Magnetization steps of spins 1/2 on a sawtooth ring of 5 triangles

All 10 sites have spin s = 1/2. H = Σ J Sᵢ·Sⱼ over 15 bonds:
J = 2 on 1–2, 1–10, 2–3, 3–4, 4–5, 5–6, 6–7, 7–8, 8–9, 9–10
J = 1 on 1–3, 1–9, 3–5, 5–7, 7–9
Bound the lowest energy E(S) of each total spin. With M the total Sᶻ, which M are provably the ground state's in H − hM?

Bounds on E(S) are rounded outwards (lower ones down, upper ones up). Gaps, steps and percentages come from the printed numbers.

The polarized state has E(5) = 10×0.5 + 5×0.25 = 6.25. A magnon Σ uᵢS⁻ᵢ lowers this by ε if εuᵢ = Σⱼ J sⱼ(uᵢ − uⱼ). Here Σⱼ J sⱼ is 3 on {1,3,5,7,9} and 2 on {2,4,6,8,10}, which leads to ε(ε − 4)⁵(ε² − (5/2)ε + 5/4)² = 0. The largest ε is 4 (5-fold). Magnons are bosons whose hard cores and SᶻSᶻ repulsion (J > 0) only raise the energy, so E(5 − k) ≥ 6.25 − 4k, and ε is the saturation field. A mode with this ε has u = 2 on {1} and −1 on {2,10}, and 0 elsewhere. Another lives on {4,5,6}. No bond joins these sets, so the bound is attained for k ≤ 2, and M jumps by at least 2 at h = 4.

For S = 2, split H − 2M into solvable pieces, whose minima add up to a lower bound. S(A) sums the spins on the sites A, and a ⊗ b → c gives the sizes of two spins and of their sum. M′ is a piece's own M:
  S₁·S₂ − M′ is least at 1/2 ⊗ 1/2 → 0: −0.75 − 1×0 = −0.75; likewise S₁·S₁₀, S₂·S₃, S₃·S₄, S₄·S₅, S₅·S₆, S₆·S₇, S₇·S₈, S₈·S₉ and S₉·S₁₀
  0.5 S(1,2,3)² is least at spin 1/2: 0.5×0.75 = 0.375; likewise S(1,9,10)², S(3,4,5)², S(5,6,7)² and S(7,8,9)²
Bonds in several pieces get their full J: 2×1 = 2 on 1–2 (and bonds equivalent by symmetry). The pieces' fields total 2×1 = 2 on every site. Subtract the squares' s(s+1) terms, 5.625. The sum is −10×0.75 + 5×0.375 − 5.625 = −11.25, so at M = S, E(S) ≥ −11.25 + 2S.

A moment bound minimizes ⟨H⟩ requiring only ⟨O†O⟩ ≥ 0 for spin polynomials O of a given degree (at degree 3, scalars and vectors on connected sites), and that S² acts as S(S+1) in the moments used. From degree 2 it also uses two facts about a sector's lowest state: ⟨[H, Sᵢ·Sⱼ×Sₖ]⟩ = 0, and ⟨[O, [H, O]]⟩ ≥ 0 for O = Σ c Sᵢ·Sⱼ. At S = 2 the sizes are 7 (<0.1 s), 81 (<0.1 s) and 237 (0.2 s) moments. Certified bounds on E(S), with the pieces retuned for each S:
S | multiplets | magnons ≥ | pieces ≥ | degree 1 ≥ | degree 2 ≥ | degree 3 ≥ | trial ≤
4 | 9 | 2.250 | 1.750 | −3.251 | 1.896 | 2.218 | 2.250
3 | 35 | −1.750 | −2.750 | −6.451 | −2.147 | −1.832 | −1.750
2 | 75 | −5.750 | −7.250 | −8.851 | −5.496 | −5.299 | −5.237
1 | 90 | −9.750 | −8.750 | −10.451 | −7.481 | −7.409 | −7.397
0 | 42 | −13.750 | −8.750 | −11.251 | −8.135 | −8.134 | −8.133

Relative to the spectrum's width, about 6.25 + 8.133 = 14.383, the worst gaps to the trial energies are 39% for magnons (at S = 0), 14% for pieces (at S = 2), 38% for degree 1 (at S = 4), 2.8% for degree 2 (at S = 3) and 0.57% for degree 3 (at S = 3).

M = S is lowest wherever its trial energy − hS is below the lower bound − hS′ of every other spin S′. That proves these steps below saturation:
  M = 0 between h = 0 and −7.409 + 8.133 = 0.724
  M = 1 between h = −7.397 + 8.134 = 0.737 and −5.299 + 7.397 = 2.098
  M = 2 between h = −5.237 + 7.409 = 2.172 and −1.75 + 5.237 = 3.487
  M = 3 between h = −1.75 + 5.299 = 3.549 and 2.25 + 1.75 = 4
The widest of these, at 1/5 of the full M, spans 34% of the saturation field.